Delsarte–Yudin bounds for 50 particles on the sphere S⁴ with the double-Gaussian potential exp(−1.5r²) − 0.25 exp(−0.375r²)

N = 50 classical particles lie on the unit sphere in ℝ⁵, and r is the chord between two. The energy E sums exp(−1.5r²) − 0.25 exp(−0.375r²) over all 1225 pairs, and E₀ is its minimum. Particles may coincide.

Bounds are rounded outwards (lower ones down, upper ones up). Gaps and the slack on the trial come from the printed bounds, and shares of the slack are rounded so that they add up.

Write exp(−1.5r²) − 0.25 exp(−0.375r²) as f(t), with t = x·y = 1 − r²/2. The zonal polynomials of S⁴ are P₁ = t, P₂ = (5t² − 1)/4, P₃ = (7t³ − 3t)/4, P₄ = (21t⁴ − 14t² + 1)/8, P₅ = (33t⁵ − 30t³ + 5t)/8, … By the addition theorem, each structure factor S_k = 1 + (1/25) Σ_pairs P_k(t) is a sum of squares. For h = Σ c_k P_k,
E = 1250 c₀ − 25 h(1) + Σ_pairs (f − h) + 25 Σ_(k≥1) c_k S_k,
so E₀ ≥ 1250 c₀ − 25 h(1) if h ≤ f and c₁, c₂, … ≥ 0. Numerically f = −0.0132 + 0.181 P₁ + 0.262 P₂ + 0.186 P₃ + 0.0892 P₄ + 0.0328 P₅ + 0.00976 P₆ + 0.00244 P₇ + 0.000527 P₈ + … No coefficient with 1 ≤ k ≤ 20 is below −10⁻⁵.

Linear programs find h, and interval arithmetic proves h ≤ f. The dual optimum (uncertified) gives a particle w partners at each contact point t, and its first negative S_k shows the least degree worth trying next.
degree | t (w) with w ≥ 0.01 | f(t) | lower bound | next S_k ≤ −0.002 (k ≤ 20) | seconds
1 | −0.02 (49) | −0.069 | −85.1 | S₂ = −11 | 0.04
2 | −1 (7.9), 0.167 (41.1) | −0.053, −0.052 | −63.7 | S₃ = −12 | 0.06
3 | −0.474 (23.1), 0.383 (25.9) | −0.071, −0.0003 | −40.92 | S₄ = −4.1 | 0.04
4 | −1 (2.1), −0.313 (26.3), 0.456 (20.6) | −0.053, −0.074, 0.029 | −36.37 | S₅ = −3.4 | 0.06
5 | −0.709 (8.7), −0.132 (23.9), 0.508 (16.4) | −0.063, −0.073, 0.056 | −34.987 | S₉ = −1.4 | 0.04
9 | −0.757 (5.9), −0.426 (7.5), −0.071 (19.9), 0.515 (15.7) | −0.062, −0.072, −0.072, 0.06 | −34.929 | S₁₀ = −0.069 | 0.04
12 | −0.754 (6.1), −0.412 (7.7), −0.068 (19.6), 0.515 (15.7) | −0.062, −0.072, −0.072, 0.06 | −34.929 | – | 0.05

The best of 300 descents has, numerically, 50 inequivalent sites, with t from −0.896 to 0.680. Its S_k start 3×10⁻⁸, 3.5×10⁻⁵, 0.00031, 0.0023, 0.013, 1.0, 2.7, 1.1. Its verified energy gives −34.929 ≤ E₀ ≤ −34.805. Random positions average −16.18, so the correlation energy (the amount that the upper bound saves) is 18.63. Relative to the correlation energy, the gap is 270% at degree 1, 155% at 2, 33% at 3, 8.4% at 4, 0.98% at 5, 0.67% at 9 and 0.67% at 12.

A short certificate is exactly
h = −0.014228 + 0.17686 P₁ + 0.2534 P₂ + 0.17353 P₃ + 0.07406 P₄ + 0.02035 P₅ + 0.0019 P₉,
with h ≤ f proved on 20 subintervals. It has h(1) = 0.685872 against f(1) = 0.75, so E₀ ≥ −34.932. Its slack on the trial is 0.127. From unrounded values, the S_k supply 28.5% of that, including S₄ (3.3%), S₅ (5.4%) and S₉ (18.5%). The table shares out the rest, assigning the trial's pairs to the nearest local minimum of f − h.
t | P₁, P₂, P₃, P₄, P₅, P₉ | f | h | pairs | share of slack
−0.757 | −0.757, 0.466, −0.191, −0.016, 0.128, −0.039 | −0.061796 | −0.061798 | 143 | 7.1%
−0.427 | −0.427, −0.022, 0.184, −0.107, −0.033, 0.054 | −0.071902 | −0.071902 | 222 | 1.7%
−0.072 | −0.072, −0.244, 0.053, 0.116, −0.044, −0.032 | −0.071769 | −0.071771 | 458 | 12.4%
0.515 | 0.515, 0.082, −0.147, −0.154, −0.041, −0.035 | 0.059634 | 0.059629 | 402 | 50.3%

The same h gives E₀ ≥ −0.007114N² − 0.342936N for every N.
N | lower | upper
48 | −32.852 | −32.743
49 | −33.885 | −33.767
50 | −34.932 | −34.805
51 | −35.994 | −35.866
52 | −37.069 | −36.947